Two qubits, and two modes with transverse and anisotropic coupling

With Pauli matrices X, Y, Z and untruncated oscillators a and b, in units of a's quantum,
H = 0.5(Z₁ + Z₂) + a†a + 1.5b†b + (0.3X₁ + 0.15X₂)(a + a†) + [(0.6X₂ − 0.3iY₂)b† + h.c.].
Bound the ground energy E from below, by sums of squares and by constraints on the ground state's moments.

Bounds are rounded outwards (lower ones down, upper ones up). Gaps and percentages come from the printed numbers, unless stated otherwise.

H is real and commutes with Z₁Z₂(−1)^(a†a + b†b). A Ritz state with up to 8 quanta gives E ≤ −1.10992507, which is S ≈ 0.110 below the uncoupled level at −1.000. Dropping the squares A†A with A = 0.3X₁ + 0.15X₂ + a and 1.5A†A with A = 0.4X₂ − 0.2iY₂ + b leaves −0.4125 + 0.5Z₁ + 0.26Z₂ − 0.09X₁X₂, so E ≥ −1.1779, a gap of 0.62 S.

Any other squares A†A may be dropped too, if what remains acts on the qubits alone. Letting A combine a, a†, b, b† and qubit operators of the same symmetry gives −1.1118, closing 97% of that gap. Further terms in A, the best pair first, with the runners-up in brackets:
Z₁a and Z₁a†: −1.11089, 99% closed (in their place, the pair with Z₂b would reach about −1.11098 and that with Z₁Z₂b −1.11104).
Z₂b and Z₂b†: −1.11017, 99.6% closed (in their place, the pair with Z₁Z₂b would reach about −1.11022 and that with X₁X₂b −1.11051).

Pruned and rounded, such a certificate is H = R + Σ Qᵢⱼvᵢ†vⱼ, with Q positive semidefinite and given by its lower triangle:
v = (X₁, iY₁, X₂, iY₂, a, a†, b, b†),
Q = [0.292; −0.25, 0.236; 0, 0.01, 0.357; 0.005, 0, −0.25, 0.193; 0.23, −0.071, 0.125, −0.027, 0.973; 0.07, −0.071, 0.025, −0.027, 0, 0.027; 0.001, −0.005, 0.569, −0.333, −0.009, 0.021, 1.489; −0.001, −0.005, 0.031, −0.033, −0.021, 0.009, 0, 0.011].
Expanding reproduces H's terms with oscillators, for example:
X₁a: 0.23 + 0.07 = 0.3
X₂a: 0.125 + 0.025 = 0.15
X₂b: 0.569 + 0.031 = 0.6
iY₂b: 0.333 − 0.033 = 0.3
a†a: 0.973 + 0.027 = 1
b†b: 1.489 + 0.011 = 1.5
iY₁a: 0.071 − 0.071 = 0
iY₂a: 0.027 − 0.027 = 0
X₁b: 0.001 − 0.001 = 0
iY₁b: 0.005 − 0.005 = 0
What remains is R = −1.116, so E ≥ −1.116. This short version closes 91% of the first gap.

Allowing every A that is linear in the oscillators is the same as minimizing ⟨H⟩ over moments of degree 2 with all ⟨A†A⟩ ≥ 0, and gives −1.109994. An eigenstate also has ⟨[H, O]⟩ = 0, which that optimum violates. Of the most violated cases, these four gain most, with shares from unrounded bounds:
[H, X₁b] = −0.6X₁X₂ + 0.3iX₁Y₂ − 1.5X₁b + iY₁b has the mean −6.3e-4. Imposed alone, it closes under 1% of what is left.
[H, X₁Z₂b] = 0.3X₁X₂ − 0.6iX₁Y₂ − 1.5X₁Z₂b + iY₁Z₂b − 0.3i(X₁Y₂ab + X₁Y₂a†b) − 0.6(X₁X₂b² − X₁X₂b†b) − 1.2i(X₁Y₂b² + X₁Y₂b†b) has the mean −6.2e-4. Imposed alone, it closes under 1% of what is left.
[H, iY₁b] = −0.6iY₁X₂ − 0.3Y₁Y₂ + X₁b − 1.5iY₁b − 0.6(Z₁ab + Z₁a†b) has the mean 6.3e-4. Imposed alone, it closes under 1% of what is left.
[H, iY₁Z₂b] = 0.3iY₁X₂ + 0.6Y₁Y₂ + X₁Z₂b − 1.5iY₁Z₂b + 0.3(Y₁Y₂ab + Y₁Y₂a†b) − 0.6(Z₁Z₂ab + Z₁Z₂a†b) − 0.6i(Y₁X₂b² − Y₁X₂b†b) + 1.2(Y₁Y₂b² + Y₁Y₂b†b) has the mean 6.5e-4. Imposed alone, it closes under 1% of what is left.
A ground state has ⟨O†[H, O]⟩ ≥ 0 as well, since O cannot lower its energy. The cases that limit the fourth moments are
O = a²: ⟨0.6X₁a†²a + 0.3X₂a†²a + 2a†²a²⟩ ≤ 0.
O = ab: ⟨0.6X₂a†b†a − 0.3iY₂a†b†a + 0.3X₁a†b†b + 0.15X₂a†b†b + 2.5a†b†ab⟩ ≤ 0.
O = b²: ⟨1.2X₂b†²b − 0.6iY₂b†²b + 3b†²b²⟩ ≤ 0.

In the table O runs over the products whose commutator fits the degree, and ⟨Oᵢ†[H, Oⱼ]⟩ is a positive matrix.
constraints | moments | lower bound | gap/S | time
degree 2: squares | 65 | −1.109994 | 6.3e-4 | 10 ms
and [H, O] | 65 | −1.109982 | 5.2e-4 | 10 ms
and O†[H, O] | 65 | −1.109982 | 5.2e-4 | 30 ms
degree 4: squares alone | 291 | −1.109994 | 6.3e-4 | 0.2 s
and O†[H, O] for O = a², ab, b² | 291 | −1.10992524 | 1.5e-6 | 0.2 s
and [H, O] | 291 | −1.10992519 | 1.1e-6 | 0.3 s
and O†[H, O] | 291 | −1.10992508* | 9.1e-8 | 0.9 s
*Proved, but the solver was too inaccurate to tell whether these constraints give more.
Squares of degree 4 alone gain nothing, as their quartic terms cannot cancel. The solver's residuals are bounded with the ground state's ‖aᵏψ‖ ≤ 0.45ᵏ and ‖bᵏψ‖ ≤ 0.6ᵏ, which follow from taking those powers for O. Maximizing ⟨H⟩ under the last row's constraints gives E ≤ −1.1099250 with no trial state.

With ⟨H⟩ held below the Ritz bound, the sixth row encloses these moments of the equal mixture of ground states:
moment | first row's optimum (uncertified) | proved
⟨Z₁⟩ | −0.946 | [−0.9464, −0.9463]
⟨Z₂⟩ | −0.930 | [−0.9301, −0.9300]
⟨X₁a⟩ | −0.173 | [−0.1734, −0.1733]
⟨X₂a⟩ | −0.128 | [−0.1276, −0.1274]
⟨X₂b⟩ | −0.168 | [−0.1673, −0.1672]
⟨iY₂b⟩ | 0.128 | [0.1280, 0.1281]
⟨a²⟩ | 0.071 | [0.0711, 0.0712]
⟨a†a⟩ | 0.044 | [0.0438, 0.0439]
⟨b†b⟩ | 0.034 | [0.0337, 0.0338]